NO¹⁴⁺ at a bond length of 2, lowest δ state: bounding the mean distance from the nucleus of charge 7 from both sides by a moment bootstrap

An electron moves around two fixed nuclei on the z axis: A, of charge 8, at z = −1, and B, of charge 7, at z = 1. Its distances are a from A and b from B. E is the lowest level with angular momentum 2 about the z axis. In atomic units, without the constant Coulomb energy between A and B,
  H = −∇²/2 + V, with V = −8/a − 7/b.
Take it as known from a trial state that E ≤ −6.98127. The trial state's other means are not bounds, however. The task is to bound the mean distance from the nucleus of charge 7 in the exact state, without a basis set.

The configurations are |a − b| ≤ 2 ≤ a + b. Let c = (a² + b² − 4)/(2ab), the cosine of the angle between the directions to A and B. The lowest state is unique and has no nodes beyond those that its symmetry forces, so it is χ times a function of a and b, where χ = (x + iy)². As ∇²χ = 0, ∇²(χf) = χΔf, where Δf = ∇²f + 2∇χ·∇f/χ. Then
  |∇a|² = 1, |∇b|² = 1, ∇a·∇b = c, Δa = 6/a, Δb = 6/b.
The quantity to bound is the mean of O = b. In the trial state, which comes from a large variational calculation, this mean is about 1.86 (computed).

Let ψ be the lowest state, ⟨X⟩ the mean of X with weight |ψ|², and g = ∇ ln(ψ/χ). For any function f, ⟨f(H − E)⟩ = 0, which after integrating by parts reads
  ⟨f|g|²/2 + f(V − E) − Δf/4⟩ = 0.
For any vector field Y, integrating by parts gives
  ⟨Y·g + div Y/2⟩ = 0,
where div includes the weight |χ|², so that div(h∇v) = ∇h·∇v + hΔv. Here Y and ∇f must stay bounded near the charges, have no jumps, and grow at most like a power, so that no boundary term is left. The bootstrap keeps a few of these identities, forgets that they come from a wave function, and allows any probability distribution of the configuration and of g that satisfies them. The bound is the most extreme mean of any allowed distribution. An identity that this distribution already satisfies can't improve it alone. One that it violates may not either, if other distributions tie with it. To prove a bound, add the identities with multipliers, so that f and Y become sums. Completing the square in g gives
  ⟨f(V − E) − Δf/4 + div Y/2 − |Y|²/(2f)⟩ ≤ 0, provided that f ≥ 0.
As f ≥ 0, this stays true with E raised to −6.98127. Call the function in these brackets U. Then if O + U ≥ C everywhere, ⟨O⟩ ≥ C, and if O − U ≤ C everywhere, ⟨O⟩ ≤ C. “Proved” means that this was verified rigorously for all configurations by Bernstein subdivision. Proved bounds are rounded outwards. Limits are for ε → 0⁺, and a vanishing probability can still add to a mean that is large there. The distributions are rounded, so they meet even the kept identities only to within about 3% of their terms.

Each round scans a list of 26 simple identities (27 for the upper bound) for single additions, taking each f with its matching Y. It also looks for groups, by adding all the identities up to some degree and, if they gain, dropping the least useful in turn. It sets aside additions that gain too little, are numerically doubtful, or would bring more than 6 new identities or 14 in all. Of the rest it keeps the one with the largest estimate of ln(old gap/new gap)/(n + 1), even if another has a better bound. Here n is the number of identities added, and the gap is to the trial state's mean of O. Any other additions shown are picked afterwards, and only if their bounds are worse and don't nearly tie. The tests on the distributions also come afterwards, and play no part in the choice.

First the lower bound. Start with (1), (2) and (3):
  (1) f = 1: ⟨|g|²⟩/2 − 8⟨1/a⟩ − 7⟨1/b⟩ − E = 0.
  (2) Y = ∇a: ⟨∇a·g⟩ + 3⟨1/a⟩ = 0.
  (3) Y = ∇b: ⟨∇b·g⟩ + 3⟨1/b⟩ = 0.
With f = 0.01 and Y = 0.03∇a + 0.07∇b, ⟨O⟩ ≥ 0.32 is proved.

Round 1. Some of the candidate identities:
  (4) f = b: ⟨b|g|²⟩/2 − 3⟨1/b⟩/2 − 7 − 8⟨b/a⟩ − E⟨b⟩ = 0.
  (5) Y = b∇a: ⟨b∇a·g⟩ + 3⟨b/a⟩ + ⟨c⟩/2 = 0.
  (6) Y = b∇b: ⟨b∇b·g⟩ + 7/2 = 0.
  (7) f = a: ⟨a|g|²⟩/2 − 3⟨1/a⟩/2 − 8 − 7⟨a/b⟩ − E⟨a⟩ = 0.
  (8) f = ab: ⟨ab|g|²⟩/2 − 3⟨a/b⟩/2 − 3⟨b/a⟩/2 − 7⟨a⟩ − 8⟨b⟩ − ⟨c⟩/2 − E⟨ab⟩ = 0.
  (9) Y = ab∇a: ⟨ab∇a·g⟩ + 7⟨b⟩/2 + ⟨ac⟩/2 = 0.
  (10) Y = ab∇b: ⟨ab∇b·g⟩ + 7⟨a⟩/2 + ⟨bc⟩/2 = 0.
  (11) Y = a∇b: ⟨a∇b·g⟩ + 3⟨a/b⟩ + ⟨c⟩/2 = 0.
Adding identities to those kept so far would give (computed):
  (4), (5) and (6): ⟨O⟩ ≥ 0.89
  (8), (9) and (10): ⟨O⟩ ≥ 0.73
  (7) and (11): ⟨O⟩ ≥ 1.41
Keep (7) and (11). Leaving one of them out would give, for example (computed):
  (7) alone: ⟨O⟩ ≥ 0.60
With f = 0.04 + 0.35a and Y = 0.85∇a + (1.2a − 0.4)∇b, ⟨O⟩ ≥ 1.38 is proved.
The allowed distribution with the smallest ⟨O⟩ is about this one (computed), which no wave function has:
  probability 0.694 at a = 1.16, b = 1.63 (on the side of A), with g = −1.91∇a − 2.22∇b
  probability 0.26 at a = 2.79, b = 0.79 (on the axis, on the side of B), with g = −0.84∇a − 2.9∇b
  probability 0.046 at a = 0.5, b = 1.5 (between A and B, on the side of A), with g = −3.95∇a − 0.93∇b

Round 2. Some of the candidate identities, tested on this distribution with E = −6.98127:
  (4) as above.
    Here the left side is 6.61 − 1.18 − 7.00 − 9.49 + 9.81 ≈ −1.25.
  (5) as above.
    Here the left side is −3.14 + 3.56 + 0.11 ≈ 0.53.
  (6) as above.
    Here the left side is −3.07 + 3.50 ≈ 0.43.
  (12) f = a²: ⟨a²|g|²⟩/2 − 7/2 − 7⟨a²/b⟩ − 8⟨a⟩ − E⟨a²⟩ = 0.
    Here the left side is 18.2 − 3.5 − 22.0 − 12.4 + 20.7 ≈ 1.0.
  (13) Y = a²∇a: ⟨a²∇a·g⟩ + 4⟨a⟩ = 0.
    Here the left side is −9.39 + 6.21 ≈ −3.18.
  (14) Y = a²∇b: ⟨a²∇b·g⟩ + 3⟨a²/b⟩ + ⟨ac⟩ = 0.
    Here the left side is −9.61 + 9.43 + 0.70 ≈ 0.52.
  (15) Y = a∇a: ⟨a∇a·g⟩ + 7/2 = 0.
    Here the left side is −4.32 + 3.50 ≈ −0.82.
Adding identities to those kept so far would give (computed):
  (4), (5) and (6): ⟨O⟩ ≥ 1.54
  (15): ⟨O⟩ ≥ 1.47
  (6): ⟨O⟩ ≥ 1.43
  (12), (13) and (14): ⟨O⟩ ≥ 1.60
Keep (12), (13) and (14). Leaving one of them out would give, for example (computed):
  (12) and (13) alone: ⟨O⟩ ≥ 1.44
  (12) and (14) alone: ⟨O⟩ ≥ 1.59
With f = 0.83 − 0.176a + 0.3a² and Y = (2.13 + 0.08a²)∇a + (0.53 − 0.3a + a²)∇b, ⟨O⟩ ≥ 1.59 is proved.
The allowed distribution with the smallest ⟨O⟩ is about this one (computed), which no wave function has:
  probability 0.38 at a = 2.19, b = 1.11 (on the side of B), with g = −1.33∇a − 2.48∇b
  probability 0.23 at a = 1.05, b = 1.38 (on the side of A), with g = −2.27∇a − 1.35∇b
  probability 0.17 at a = 1, b = 3 (on the axis, on the side of A), with g = −2.32∇a − 1.29∇b
  probability 0.12 at a = 1.1, b = 1.9 (on the side of A), with g = −2.23∇a − 1.41∇b
  probability 0.077 at a = 1.05, b = 1.05 (in the midplane), with g = −2.27∇a − 1.35∇b
  probability 0.016 at a = 1.1, b = 2.3 (on the side of A), with g = −2.23∇a − 1.41∇b
  probability 0.007 at a = 0.2, b = 2.2 (on the axis, on the side of A), with g = −2.64∇a − 0.63∇b

Round 3. Some of the candidate identities, tested on this distribution with E = −6.98127:
  (15) as above.
    Here the left side is −3.50 + 3.50 ≈ 0.00.
  (16) f = b²: ⟨b²|g|²⟩/2 − 7/2 − 8⟨b²/a⟩ − 7⟨b⟩ − E⟨b²⟩ = 0.
    Here the left side is 16.0 − 3.5 − 23.1 − 11.3 + 21.5 ≈ −0.4.
  (8) as above.
    Here the left side is 10.4 − 1.7 − 2.1 − 10.3 − 12.9 − 0.1 + 15.0 ≈ −1.7.
  (17) f = ab²: ⟨ab²|g|²⟩/2 − 7⟨a⟩/2 − 3⟨b²/a⟩/2 − 7⟨ab⟩ − 8⟨b²⟩ − ⟨bc⟩ − E⟨ab²⟩ = 0.
    Here the left side is 19.1 − 5.2 − 4.3 − 15.0 − 24.6 − 0.6 + 25.7 ≈ −4.9.
  (18) Y = ab²∇b: ⟨ab²∇b·g⟩ + 4⟨ab⟩ + ⟨b²c⟩/2 = 0.
    Here the left side is −9.99 + 8.59 + 0.83 ≈ −0.57.
  (10) as above.
    Here the left side is −5.37 + 5.16 + 0.29 ≈ 0.08.
Adding identities to those kept so far would give (computed):
  (15): no gain (meaning under about 1% of what is left to gain)
  (10): no gain
  (8), (10), (16), (17) and (18): ⟨O⟩ ≥ 1.784
Keep (8), (10), (16), (17) and (18). Leaving one of them out would give, for example (computed):
  (8), (16), (17) and (18) alone: ⟨O⟩ ≥ 1.616
  (8), (10), (16) and (17) alone: ⟨O⟩ ≥ 1.746
With f = 1.7996 + 1.285a + 0.04a² − 0.83ab − 0.038b² + 0.127ab² and Y = (4.494 − 0.14a²)∇a + (1.148 + 3.9a + 0.24a² − 2.3ab + 0.3ab²)∇b, ⟨O⟩ ≥ 1.781 is proved.
One more round was tried, but did not end in a better proved bound.

Now the upper bound. Start with (1), (2) and (3).
No bound is found with these alone, so the search first adds (4) and (5).
With f = 0.2924b and Y = (0.78b − 0.0005)∇a + 0.162∇b, ⟨O⟩ ≤ 2.09 is proved.

Round 1. Adding identities to those kept so far would give (computed):
  (11): ⟨O⟩ ≤ 2.074
  (12), (13) and (14): ⟨O⟩ ≤ 1.977
  (8), (9) and (10): ⟨O⟩ ≤ 2.035
Keep (12), (13) and (14). Leaving one of them out would give, for example (computed):
  (12) and (14) alone: ⟨O⟩ ≤ 1.999
  (12) and (13) alone: ⟨O⟩ ≤ 2.028
With f = 0.1 + 0.61b + 0.014a² and Y = (−0.273 + 1.9b − 0.05a²)∇a + (0.79 + 0.1a²)∇b, ⟨O⟩ ≤ 1.981 is proved.
The allowed distribution with the largest ⟨O⟩ is about this one (computed), which no wave function has:
  probability 0.807 at a = 1.25, b = 2.06 (on the side of A), with g = −2.58∇a − 0.69∇b
  probability 0.089 at a = 0.53, b = 2.53 (on the axis, on the side of A), with g = −2.74∇a − 0.5∇b
  probability 0.064 at a = 1.5, b = 0.5 (between A and B, on the side of B), with g = −1.29∇a − 2.33∇b
  probability 0.022 at a = 2, b = 1.3 (on the side of B), with g = −2.1∇a − 1.25∇b
  probability 0.018 at a = 3.6, b = 1.6 (on the axis, on the side of B), with g = −1.69∇a − 1.66∇b
  probability 0.15ε² at a = 1/ε + 2, b = 1/ε (far away, on the axis, on the side of B), with g = 3.57∇a − 7.14∇b

Round 2. Some of the candidate identities, tested on this distribution with E = −6.98127:
  (6) as above.
    Here the left side is −3.57 + 3.50 ≈ −0.07.
  (11) as above.
    Here the left side is −2.16 + 2.32 + 0.17 ≈ 0.33.
Adding identities to those kept so far would give (computed):
  (6): no gain
  (11): ⟨O⟩ ≤ 1.942
Keep (11). With f = 0.4505 + 0.744b + 0.009a² and Y = (0.57 + 2.3b − 0.2a²)∇a + (0.91 + 0.3a + 0.2a²)∇b, ⟨O⟩ ≤ 1.945 is proved.
The allowed distribution with the largest ⟨O⟩ is about this one (computed), which no wave function has:
  probability 0.712 at a = 1.13, b = 1.96 (on the side of A), with g = −2.51∇a − 0.783∇b
  probability 0.18 at a = 2.2, b = 1.4 (on the side of B), with g = −1.84∇a − 1.65∇b
  probability 0.075 at a = 1.75, b = 3.75 (on the axis, on the side of A), with g = −2.63∇a − 0.63∇b
  probability 0.033 at a = 1.3, b = 0.7 (between A and B, on the side of B), with g = −1.87∇a − 1.66∇b
  probability 0.1ε at a = ε, b = 2 + ε (at A), with g = −2.67∇a − 0.47∇b

Round 3. Some of the candidate identities, tested on this distribution with E = −6.98127:
  (6) as above.
    Here the left side is −3.52 + 3.50 ≈ −0.02.
  (16) as above.
    Here the left side is 18.0 − 3.5 − 28.8 − 13.7 + 29.0 ≈ 1.0.
  (19) Y = b²∇a: ⟨b²∇a·g⟩ + 3⟨b²/a⟩ + ⟨bc⟩ = 0.
    Here the left side is −11.8 + 10.8 + 0.7 ≈ −0.3.
  (9) as above.
    Here the left side is −7.32 + 6.83 + 0.24 ≈ −0.25.
  (8) as above.
    Here the left side is 11.3 − 1.2 − 2.6 − 9.6 − 15.6 − 0.2 + 18.5 ≈ 0.6.
  (15) as above.
    Here the left side is −3.64 + 3.50 ≈ −0.14.
Adding identities to those kept so far would give (computed):
  (9): ⟨O⟩ ≤ 1.941
  (6): no gain
  (6), (8), (9), (16) and (19): ⟨O⟩ ≤ 1.892
  (15): ⟨O⟩ ≤ 1.939
Keep (6), (8), (9), (16) and (19). Leaving one of them out would give, for example (computed):
  (6), (9), (16) and (19) alone: ⟨O⟩ ≤ 1.911
  (6), (8), (16) and (19) alone: ⟨O⟩ ≤ 1.918
With f = 0.4917 + 0.844b + 0.022a² − 0.225ab + 0.206b² and Y = (0.737 + 2.06b − 0.03a² − 0.74ab + 0.74b²)∇a + (0.81 + 0.33a + 0.56b + 0.02a²)∇b, ⟨O⟩ ≤ 1.893 is proved.

Together, 1.781 ≤ ⟨O⟩ ≤ 1.893.